Order of two Bloch levels at L in a face-centred cubic lattice with space group Fm3̄m

A particle in the infinite continuum has H = −∇² + V, with

V = −1.5 C₁ + 0.4 C₂ + 0.1 C₃
C₁ = cos x cos y cos z
C₂ = cos 2x + cos 2y + cos 2z
C₃ = cos(2x + 2y) + cos(2x − 2y) + cyclic

Lengths are in units of a/2π and energies of (2πħ/a)²/2m, for a cube of side a. Reciprocal vectors G = (h, j, l) have integer entries that are all even or all odd, and |G|² = h² + j² + l².

At Bloch vector k = (1/2, 1/2, 1/2), sector A is even under (x, y, z) → (z, y, x) and (−x, −z, −y). Sector B is even under (z, y, x), and odd under (−x, −z, −y). Bound their lowest levels, E_A and E_B, and Δ = E_B − E_A. “+ cyclic” adds the two images, under x → y → z → x, of all the terms before it in its sum.

Bounds are rounded outwards (lower ones down, upper ones up). Percentages, and bounds on Δ for this V, come from the printed numbers.

Term by term V ≥ −(1.5×1 + 0.4×3 + 0.1×6) = −3.3, and subdividing the cell proves V ≥ v = −0.639.

Sector A has symmetrized waves of kinetic energy 0.75, 2.75, 4.75, …, of which 16 are needed.

function | kinetic energy t | mean square
f₁ = cos(x/2 + y/2 + z/2) | 0.75 | 1/2
f₂ = cos(3x/2 − y/2 − z/2) + cyclic | 2.75 | 3/2
f₃ = cos(3x/2 + 3y/2 − z/2) + cyclic | 4.75 | 3/2
f₄ = cos(5x/2 + y/2 + z/2) + cyclic | 6.75 | 3/2
f₅ = cos(3x/2 + 3y/2 + 3z/2) | 6.75 | 1/2
f₆ = cos(5x/2 − 3y/2 + z/2) + cos(5x/2 + y/2 − 3z/2) + cyclic | 8.75 | 3
f₇ = cos(5x/2 − 3y/2 − 3z/2) + cyclic | 10.75 | 3/2
f₈ = cos(7x/2 − y/2 − z/2) + cyclic | 12.75 | 3/2
f₉ = cos(5x/2 + 5y/2 + z/2) + cyclic | 12.75 | 3/2
f₁₀ = cos(7x/2 + 3y/2 − z/2) + cos(7x/2 − y/2 + 3z/2) + cyclic | 14.75 | 3
f₁₁ = cos(5x/2 + 5y/2 − 3z/2) + cyclic | 14.75 | 3/2
f₁₂ = cos(7x/2 + 3y/2 + 3z/2) + cyclic | 16.75 | 3/2
f₁₃ = cos(5x/2 + 5y/2 + 5z/2) | 18.75 | 1/2
f₁₄ = cos(9x/2 + y/2 + z/2) + cyclic | 20.75 | 3/2
f₁₅ = cos(9x/2 − 3y/2 + z/2) + cos(9x/2 + y/2 − 3z/2) + cyclic | 22.75 | 3
f₁₆ = cos(9x/2 + 5y/2 + z/2) + cos(9x/2 + y/2 + 5z/2) + cyclic | 26.75 | 3

C₁f₁ = (1/8) f₁ + (1/8) f₂ + (1/8) f₃ + (1/8) f₅
C₂f₁ = (1/2) f₂ + (1/2) f₄
C₃f₁ = (1/2) f₃ + (1/2) f₆ + (1/2) f₉
Vf₁ = −0.1875 f₁ + 0.0125 f₂ − 0.1375 f₃ + 0.2 f₄ − 0.1875 f₅ + 0.05 f₆ + 0.05 f₉
C₁f₄ = (1/8) f₂ + (1/4) f₃ + (3/8) f₅ + (1/8) f₈ + (1/8) f₁₀ + (1/8) f₁₂
C₂f₄ = (3/2) f₁ + (1/2) f₆ + f₉ + (1/2) f₁₄
C₃f₄ = f₂ + f₄ + (1/2) f₇ + f₁₁ + (3/2) f₁₃ + (1/2) f₁₅ + (1/2) f₁₆
Vf₄ = 0.6 f₁ − 0.0875 f₂ − 0.375 f₃ + 0.1 f₄ − 0.5625 f₅ + 0.2 f₆ + 0.05 f₇ − 0.1875 f₈ + 0.4 f₉ − 0.1875 f₁₀ + 0.1 f₁₁ − 0.1875 f₁₂ + 0.15 f₁₃ + 0.2 f₁₄ + 0.05 f₁₅ + 0.05 f₁₆

So f₁ has energy θ = 0.75 − 0.1875 = 0.5625, and squared couplings (after normalization) w₂ = 0.0125²×3 = 3/6400, w₃ = 0.1375²×3 = 363/6400, w₄ = 0.2²×3 = 0.12, w₅ = 0.1875² = 9/256, w₆ = 0.05²×6 = 0.015 and w₉ = 0.05²×3 = 0.0075. Orthogonal to f₁ and f₄, H ≥ t + v ≥ 2.75 − 0.639 = 2.111. So E = 0.5226 is a lower bound if the Schur complement of H − E on f₁ and f₄ is nonnegative. Each other function lowers that by at most the product of its couplings over t + v − E, which leaves 1/2 × [[a, b], [b, c]], with
a = 0.0399 − (3/6400)/1.5884 − (363/6400)/3.5884 − (9/256)/5.5884 − 0.015/7.5884 − 0.0075/11.5884 ≥ 0.01488
c = 18.9822 − (147/6400)/1.5884 − 0.421875/3.5884 − (81/256)/5.5884 − 0.24/7.5884 − 0.0075/9.5884 − (3747/6400)/11.5884 − 0.2409375/13.5884 − (27/256)/15.5884 − 0.0225/17.5884 − 0.12/19.5884 − 0.015/21.5884 − 0.015/25.5884 ≥ 18.67744
|b| = |0.6 + (21/6400)/1.5884 − 0.1546875/3.5884 − (27/256)/5.5884 − 0.06/7.5884 − 0.06/11.5884| ≤ 0.52701
As a > 0 and ac ≥ b², E_A ≥ 0.5226. From above, f₁ + u f₄ has energy (0.5625 + 1.2 u + 20.55 u²)/(1 + 3 u²), and u = −0.032 gives E_A ≤ 0.5435.

Sector B starts at t = 0.75, 2.75, 4.75, …, of which twelve are needed.

function | t | mean square
g₁ = sin(x/2 + y/2 + z/2) | 0.75 | 1/2
g₂ = sin(3x/2 − y/2 − z/2) + cyclic | 2.75 | 3/2
g₃ = sin(3x/2 + 3y/2 − z/2) + cyclic | 4.75 | 3/2
g₄ = sin(5x/2 + y/2 + z/2) + cyclic | 6.75 | 3/2
g₅ = sin(3x/2 + 3y/2 + 3z/2) | 6.75 | 1/2
g₆ = sin(5x/2 − 3y/2 + z/2) + sin(5x/2 + y/2 − 3z/2) + cyclic | 8.75 | 3
g₇ = sin(5x/2 − 3y/2 − 3z/2) + cyclic | 10.75 | 3/2
g₈ = sin(7x/2 − y/2 − z/2) + cyclic | 12.75 | 3/2
g₉ = sin(5x/2 + 5y/2 + z/2) + cyclic | 12.75 | 3/2
g₁₀ = sin(7x/2 + 3y/2 − z/2) + sin(7x/2 − y/2 + 3z/2) + cyclic | 14.75 | 3
g₁₁ = sin(5x/2 + 5y/2 − 3z/2) + cyclic | 14.75 | 3/2
g₁₂ = sin(7x/2 − 5y/2 − z/2) + sin(7x/2 − y/2 − 5z/2) + cyclic | 18.75 | 3

C₁g₁ = −(1/8) g₁ + (1/8) g₂ + (1/8) g₃ + (1/8) g₅
C₂g₁ = −(1/2) g₂ + (1/2) g₄
C₃g₁ = −(1/2) g₃ + (1/2) g₆ + (1/2) g₉
Vg₁ = 0.1875 g₁ − 0.3875 g₂ − 0.2375 g₃ + 0.2 g₄ − 0.1875 g₅ + 0.05 g₆ + 0.05 g₉
C₁g₂ = (3/8) g₁ − (1/4) g₂ − (1/8) g₃ + (1/8) g₄ + (1/8) g₆ + (1/8) g₇
C₂g₂ = −(3/2) g₁ + g₃ − (1/2) g₆ + (1/2) g₈
C₃g₂ = g₂ − g₄ + (3/2) g₅ − g₇ + (1/2) g₁₀ − (1/2) g₁₁ + (1/2) g₁₂
Vg₂ = −1.1625 g₁ + 0.475 g₂ + 0.5875 g₃ − 0.2875 g₄ + 0.15 g₅ − 0.3875 g₆ − 0.2875 g₇ + 0.2 g₈ + 0.05 g₁₀ − 0.05 g₁₁ + 0.05 g₁₂

Here θ = 0.75 + 0.1875 = 0.9375, and w₂ = 0.3875²×3 = 2883/6400, w₃ = 0.2375²×3 = 1083/6400, w₄ = 0.2²×3 = 0.12, w₅ = 0.1875² = 9/256, w₆ = 0.05²×6 = 0.015 and w₉ = 0.05²×3 = 0.0075. Keeping g₁ and g₂, with E = 0.717 below 4.75 − 0.639:
a = 0.2205 − (1083/6400)/3.394 − (993/6400)/5.394 − 0.015/7.394 − 0.0075/11.394 ≥ 0.1391
c = 7.524 − (6627/6400)/3.394 − (1731/6400)/5.394 − 0.9009375/7.394 − (1587/6400)/9.394 − 0.12/11.394 − 0.0225/13.394 − 0.015/17.394 ≥ 7.0074
|b| = |−1.1625 + (2679/6400)/3.394 + 0.200625/5.394 + 0.11625/7.394| ≤ 0.9863
As a > 0 and ac ≥ b², E_B ≥ 0.717. From above, g₁ + u g₂ has energy (0.9375 − 2.325 u + 9.675 u²)/(1 + 3 u²), and u = 0.16 gives E_B ≤ 0.756.

So far 0.1735 ≤ Δ ≤ 0.2334, which already puts A lower. Now let P project on a sector's n functions of least kinetic energy, listed above or not. Ritz's upper bound ignores the rest. Schur's lower bound keeps the couplings to them, but lowers V to −0.639 among them. Aronszajn's lowers W = V + 0.639 ≥ 0 to WP(PWP)⁻¹PW, and also bounds the second level, which Temple's inequality needs.

sector | n | Ritz (upper) | Schur | Aronszajn | Temple | (upper − best lower)/splitting | time
A | 1 | 0.563 | 0.516 | 0.520 | 0.410 | 22% | 6 ms
A | 3 | 0.549 | 0.522 | 0.524 | 0.467 | 13% | 6 ms
A | 7 | 0.52676 | 0.52639 | 0.52639 | 0.52436 | 0.19% | 6 ms
A | 16 | 0.5264129 | 0.5264106 | 0.5264106 | 0.5263865 | 0.0012% | 7 ms
B | 1 | 0.94 | 0.56 | 0.67 | 0.49 | 135% | 6 ms
B | 3 | 0.741 | 0.723 | 0.724 | 0.699 | 8.5% | 6 ms
B | 7 | 0.72694 | 0.72617 | 0.72618 | 0.72301 | 0.38% | 6 ms
B | 16 | 0.7262173 | 0.7262156 | 0.7262156 | 0.7262008 | 0.00085% | 7 ms

Hence 0.1998027 ≤ Δ ≤ 0.1998067, and A is lower. Among all the levels at this k (uncertified), E_A is band 1 and E_B is band 2.

First-order perturbation theory gives Δ = 0.375. Second order gives 0.5625 − (3/6400)/2 − (363/6400)/4 − (993/6400)/6 − 0.015/8 − 0.0075/12 ≈ 0.51973 for A, which is provably too low, by about 3.3% of |Δ|. For B it gives 0.9375 − (2883/6400)/2 − (1083/6400)/4 − (993/6400)/6 − 0.015/8 − 0.0075/12 ≈ 0.64160, which is provably too low, by about 42% of |Δ|.

With λV in place of V, the two unrounded second-order sums predict Δ ≈ 0.375 λ − 0.25313 λ².

λ | predicted | certified Δ
−1 | −0.628 | [−0.703, −0.702]
0.25 | 0.0779 | [0.0793, 0.0794]
0.5 | 0.124 | [0.135, 0.136]
1 | 0.122 | [0.199, 0.200]
2 | −0.263 | [0.237, 0.238]
4 | −2.55 | [0.205, 0.206]